Ground-state bootstrap of a double well coupled to three harmonic modes

On the whole of ℝ⁴, with ħ = 1, H = ½(p_x² + p_y² + p_z² + p_w²) + V and
  V = (x² − 2)² + 2y² + 0.5x²y² + 0.25(z − x/2)² + (w − z)².
Bound the ground energy E₀ on both sides.

Bounds, including derived ones, are rounded outwards (lower ones down, upper ones up). Widths and growth factors come from the printed numbers, and keep two significant digits.

Expanded, V = x⁴ + 0.5x²y² − 3.9375x² − 0.25xz + 2y² + 1.25z² − 2zw + w² + 4. The ground state is invariant under y → −y and (x, z, w) → (−x, −z, −w). The partial derivatives of V are
  V_x = 4x³ + xy² − 7.875x − 0.25z
  V_y = x²y + 4y
  V_z = −0.25x + 2.5z − 2w
  V_w = −2z + 2w
Stationarity, ⟨[H, O]⟩ = 0, gives
  O = xp_x: ⟨p_x²⟩ = 4⟨x⁴⟩ + ⟨x²y²⟩ − 7.875⟨x²⟩ − 0.25⟨xz⟩
  O = yp_y: ⟨p_y²⟩ = ⟨x²y²⟩ + 4⟨y²⟩
  O = zp_z: ⟨p_z²⟩ = −0.25⟨xz⟩ + 2.5⟨z²⟩ − 2⟨zw⟩
  O = wp_w: ⟨p_w²⟩ = −2⟨zw⟩ + 2⟨w²⟩
  O = xp_z − zp_x: −4⟨x³z⟩ − ⟨xy²z⟩ − 0.25⟨x²⟩ + 10.375⟨xz⟩ − 2⟨xw⟩ + 0.25⟨z²⟩ = 0
  O = xp_w − wp_x: −4⟨x³w⟩ − ⟨xy²w⟩ − 2⟨xz⟩ + 9.875⟨xw⟩ + 0.25⟨zw⟩ = 0
So E₀ = ⟨ε⟩, with ε = 3x⁴ + 1.5x²y² − 7.875x² − 0.5xz + 4y² + 2.5z² − 4zw + 2w² + 4.

Every state has ⟨O†O⟩ ≥ 0, and the ground state also has ⟨O†[H, O]⟩ ≥ 0, as O cannot lower its energy. For O = ∂_x + W, with a polynomial W, these are ⟨P⟩ ≥ 0 and ⟨N⟩ ≥ 0, where
  P = xV_x + W² − W_x, N = ½V_xx − 2WV_x + 0.5|∇W|², and likewise in the other variables.

From below:
  O = ∂_x + 0.3x − 0.2z − 0.1w: P₁ = 4x⁴ + x²y² − 7.785x² − 0.37xz − 0.06xw + 0.04z² + 0.04zw + 0.01w² − 0.3
  O = ∂_y + 2y: P₂ = x²y² + 8y² − 2
  O = ∂_z − 0.2x + 1.3z − 0.8w: P₃ = 0.04x² − 0.77xz + 0.32xw + 4.19z² − 4.08zw + 0.64w² − 1.3
  O = ∂_w − 0.1x − 0.8z + 1.1w: P₄ = 0.01x² + 0.16xz − 0.22xw + 0.64z² − 3.76zw + 3.21w² − 1.1
  ε − 0.5P₁ − 0.5P₂ − 0.5P₃ − 0.5P₄ = x⁴ + 0.5x²y² − 4.0075x² − 0.01xz − 0.02xw + 0.065z² − 0.1zw + 0.07w² + 6.35
This equals 2.25 + 0.5x²y² + Σ vᵀGv, where the positive pivots of G's Gaussian elimination show that it is a sum of squares:
  v = (x², 1), G = [1, −2.00875; −2.00875, 4.1], pivots ≈ 1.0, 0.065
  v = (w, z, x), G = [0.07, −0.05, −0.01; −0.05, 0.065, −0.005; −0.01, −0.005, 0.01], pivots ≈ 0.070, 0.029, 0.0035
Hence E₀ ≥ 2.25.

Give weight 1 to x and y and weight 2 to z, w and each momentum. Both conditions, for all O up to a total weight, and stationarity, for products of two such O, form a semidefinite program in the moments. Its least and greatest ⟨H⟩ bound E₀, and its duals are checked exactly. The width between the bounds is relative to the zero-point energy, E₀ − min V ≈ 4.28.

constraints | free moments | lower | upper | width | seconds
⟨V⟩ with position moments only | 10 | 0 | none | — | 0.05
weight 2, without ⟨O†[H, O]⟩ ≥ 0 | 9 | 2.37 | none | — | 0.08
weight 2 (12 operators) | 9 | 2.37 | 5.31 | 0.69 | 0.1
weight 3 (28 operators) | 36 | 4.05 | 5.26 | 0.28 | 0.2
weight 4 (72 operators) | 77 | 4.2733 | 4.325 | 0.012 | 2
weight 5 (144 operators) | 226 | 4.275418 | 4.2775 | 4.9×10⁻⁴ | 43

Trial states give E₀ ≤ 4.54 (Hartree product) and E₀ ≤ 4.275489 (26 oscillator states a variable). The bootstrap's upper bound passes the first at weight 4.

With constraints left out at weight 4, each bound's distance from the opposite end of the best interval, [4.275418, 4.275489], grows by the factor in brackets:

restriction | lower | upper
momenta appear in no product | 3.65 (×290) | 5.28 (×20)
no product of two momenta | 4.258 (×8.0) | 4.65 (×7.6)
no O above weight 2 mixes variables | 4.241 (×16) | 4.69 (×8.4)
⟨O†O⟩ only without momenta | 2.93 (×610) | 4.69 (×8.4)
⟨O†O⟩ only to weight 3 | 4.249 (×12) | 4.49 (×4.3)

The same constraints bound other means. The further columns are uncertified.

mean of | certified at weight 4 | a loose optimum at weight 2, without ⟨O†[H, O]⟩ ≥ 0 | Hartree product state
x² | [1.549, 1.633] | 2.01 | 1.61
y² | [0.2118, 0.2136] | 0.25 | 0.21
z² | [0.869, 0.957] | 0.89 | 0.64
w² | [0.961, 1.054] | 0.97 | 0.68
x²y² | [0.319, 0.336] | 0 within 10⁻⁴ | 0.34
zw | [0.670, 0.760] | 0.69 | 0.33
y²w² | [0.204, 0.223] | not fixed | 0.14
x⁴ | [3.34, 3.58] | 4.05 | 3.51
p_x² | [1.35, 1.61] | 0.18 | 1.54

The covariance of x² and y² is in [−0.030, 0.008], which leaves its sign open. O = x + 0.23z + 0.24w − 0.13x³ has zero mean, ⟨O[H, O]⟩ ≤ 0.2056 and ⟨O²⟩ ≥ 1.427, so E₁ − E₀ ≤ 0.145 (diagonalization gives 0.084). The variance of x is at least 1.549, so the dipole sum rule makes its polarizability at least 4 × 1.549² ≥ 9.597.